Local energies for atoms coupled to cavities on a graph of five sites and eight bonds

The bonds ⟨ij⟩ are 1–2, 1–3, 2–3, 2–4, 2–5, 3–4, 3–5, 4–5. N bosonic excitations hop by −Σ t(bᵢ†bⱼ + bⱼ†bᵢ). On site 1 a two-level atom holds at most one, at energy δ, and elsewhere a cavity holds any number, at energy 0. Enclose the lowest eigenvalue E₀ for
  (a) N = 3; t = 1; δ = 4
  (b) N = 3; t = 1; δ = −1

Bounds are rounded outwards (lower ones down, upper ones up). Percentages come from the rounded numbers as printed.

(a) Use the symmetric wavefunction ψ of the N positions, labelled by the sites' occupations. A hop from a site with n bosons then carries a factor n. No off-diagonal element is positive, so by Perron–Frobenius some ground state is nonnegative and has every symmetry. Up to the site permutations (2 3) and (4 5), the amplitudes (with their weights) are ψ₁ on 12000 (6), ψ₂ on 11100 (6), ψ₃ on 11010 (24), ψ₄ on 10020 (6), ψ₅ on 10011 (6), ψ₆ on 03000 (2), ψ₇ on 02100 (6), ψ₈ on 02010 (12), ψ₉ on 01110 (12), ψ₁₀ on 01020 (12), ψ₁₁ on 01011 (12), ψ₁₂ on 00030 (2), ψ₁₃ on 00021 (6). The weight w counts the configurations that share an amplitude, times N!/Π nᵢ!. H is symmetric for the squared norm Σ wψ², and ⟨H⟩ = Σ wψ(Hψ)/Σ wψ². On the amplitudes, H acts as
  (Hψ)₁ = 4ψ₁ − 2ψ₂ − 4ψ₃ − ψ₆ − ψ₇
  (Hψ)₂ = −2ψ₁ + 4ψ₂ − 4ψ₃ − 2ψ₇
  (Hψ)₃ = −ψ₁ − ψ₂ + 2ψ₃ − ψ₄ − ψ₅ − ψ₈ − ψ₉
  (Hψ)₄ = −4ψ₃ + 4ψ₄ − 2ψ₅ − 2ψ₁₀
  (Hψ)₅ = −4ψ₃ − 2ψ₄ + 4ψ₅ − 2ψ₁₁
  (Hψ)₆ = −3ψ₁ − 3ψ₇ − 6ψ₈
  (Hψ)₇ = −ψ₁ − 2ψ₂ − ψ₆ − 2ψ₇ − 2ψ₈ − 4ψ₉
  (Hψ)₈ = −2ψ₃ − ψ₆ − ψ₇ − ψ₈ − 2ψ₉ − 2ψ₁₀ − 2ψ₁₁
  (Hψ)₉ = −2ψ₃ − 2ψ₇ − 2ψ₈ − ψ₉ − 2ψ₁₀ − 2ψ₁₁
  (Hψ)₁₀ = −ψ₄ − 2ψ₈ − 2ψ₉ − ψ₁₀ − 2ψ₁₁ − ψ₁₂ − ψ₁₃
  (Hψ)₁₁ = −ψ₅ − 2ψ₈ − 2ψ₉ − 2ψ₁₀ − ψ₁₁ − 2ψ₁₃
  (Hψ)₁₂ = −6ψ₁₀ − 3ψ₁₃
  (Hψ)₁₃ = −2ψ₁₀ − 4ψ₁₁ − ψ₁₂ − 2ψ₁₃
The row sums are −4, −4, −4, −4, −4, −12, −12, −11, −11, −10, −10, −9, −9, so E₀ ≥ −12 (Gershgorin).

For any positive ψ, the lowest level is a weighted average of the entry-by-entry ratios Hψ/ψ, as the overlap of ψ with that nonnegative ground state shows. So the least ratio is a lower bound (Barta), while ⟨H⟩ is an upper bound. ψ = (1, 1, 1, 1, 1, 3, 3, 3, 3, 3, 3, 3, 3) gives Hψ = (−8, −8, −8, −8, −8, −30, −30, −29, −29, −28, −28, −27, −27), with ratios of about −8, −8, −8, −8, −8, −10, −10, −9.67, −9.67, −9.33, −9.33, −9, −9. The least gives E₀ ≥ −10, and ⟨H⟩ = (−48 − 48 − 192 − 48 − 48 − 180 − 540 − 1044 − 1044 − 1008 − 1008 − 162 − 486)/(6 + 6 + 24 + 6 + 6 + 18 + 54 + 108 + 108 + 108 + 108 + 18 + 54) = −122/13 ≤ −9.3846.

ψ = (4, 4, 4, 4, 4, 15, 15, 14, 14, 13, 13, 12, 12) gives Hψ = (−38, −38, −36, −34, −34, −141, −141, −132, −132, −123, −123, −114, −114), with ratios of about −9.5, −9.5, −9, −8.5, −8.5, −9.4, −9.4, −9.43, −9.43, −9.46, −9.46, −9.5, −9.5. The least gives E₀ ≥ −19/2 = −9.5, and ⟨H⟩ = (−912 − 912 − 3456 − 816 − 816 − 4230 − 12690 − 22176 − 22176 − 19188 − 19188 − 2736 − 8208)/(96 + 96 + 384 + 96 + 96 + 450 + 1350 + 2352 + 2352 + 2028 + 2028 + 288 + 864) = −612/65 ≤ −9.4153.

Hence −9.5 ≤ E₀ ≤ −9.4153, a gap of 0.90% of the trial energy's depth below the best unsymmetrized configuration (at 0). Numerically (uncertified) E₀ ≈ −9.4177, so the lower bound has 97% of the slack.

(b) Now
  (Hψ)₁ = −ψ₁ − 2ψ₂ − 4ψ₃ − ψ₆ − ψ₇
  (Hψ)₂ = −2ψ₁ − ψ₂ − 4ψ₃ − 2ψ₇
  (Hψ)₃ = −ψ₁ − ψ₂ − 3ψ₃ − ψ₄ − ψ₅ − ψ₈ − ψ₉
  (Hψ)₄ = −4ψ₃ − ψ₄ − 2ψ₅ − 2ψ₁₀
  (Hψ)₅ = −4ψ₃ − 2ψ₄ − ψ₅ − 2ψ₁₁
  (Hψ)₆ = −3ψ₁ − 3ψ₇ − 6ψ₈
  (Hψ)₇ = −ψ₁ − 2ψ₂ − ψ₆ − 2ψ₇ − 2ψ₈ − 4ψ₉
  (Hψ)₈ = −2ψ₃ − ψ₆ − ψ₇ − ψ₈ − 2ψ₉ − 2ψ₁₀ − 2ψ₁₁
  (Hψ)₉ = −2ψ₃ − 2ψ₇ − 2ψ₈ − ψ₉ − 2ψ₁₀ − 2ψ₁₁
  (Hψ)₁₀ = −ψ₄ − 2ψ₈ − 2ψ₉ − ψ₁₀ − 2ψ₁₁ − ψ₁₂ − ψ₁₃
  (Hψ)₁₁ = −ψ₅ − 2ψ₈ − 2ψ₉ − 2ψ₁₀ − ψ₁₁ − 2ψ₁₃
  (Hψ)₁₂ = −6ψ₁₀ − 3ψ₁₃
  (Hψ)₁₃ = −2ψ₁₀ − 4ψ₁₁ − ψ₁₂ − 2ψ₁₃
The row sums are −9, −9, −9, −9, −9, −12, −12, −11, −11, −10, −10, −9, −9, so E₀ ≥ −12.

ψ = (3, 3, 3, 3, 3, 5, 5, 5, 5, 4, 4, 4, 4) gives Hψ = (−31, −31, −31, −29, −29, −54, −54, −47, −47, −43, −43, −36, −36), with ratios of about −10.33, −10.33, −10.33, −9.67, −9.67, −10.8, −10.8, −9.4, −9.4, −10.75, −10.75, −9, −9. The least gives E₀ ≥ −54/5 = −10.8, and ⟨H⟩ = (−558 − 558 − 2232 − 522 − 522 − 540 − 1620 − 2820 − 2820 − 2064 − 2064 − 288 − 864)/(54 + 54 + 216 + 54 + 54 + 50 + 150 + 300 + 300 + 192 + 192 + 32 + 96) = −1092/109 ≤ −10.0183.

ψ = (5, 5, 5, 5, 5, 8, 8, 7, 7, 6, 6, 5, 5) gives Hψ = (−51, −51, −49, −47, −47, −81, −81, −71, −71, −61, −61, −51, −51), with ratios of about −10.2, −10.2, −9.8, −9.4, −9.4, −10.125, −10.125, −10.14, −10.14, −10.17, −10.17, −10.2, −10.2. The least gives E₀ ≥ −51/5 = −10.2, and ⟨H⟩ = (−1530 − 1530 − 5880 − 1410 − 1410 − 1296 − 3888 − 5964 − 5964 − 4392 − 4392 − 510 − 1530)/(150 + 150 + 600 + 150 + 150 + 128 + 384 + 588 + 588 + 432 + 432 + 50 + 150) = −2481/247 ≤ −10.0445.

Hence −10.2 ≤ E₀ ≤ −10.0445, a gap of 1.7% of the trial energy's depth below the best unsymmetrized configuration (at −1). Numerically E₀ ≈ −10.0546, so the lower bound has 94% of the slack.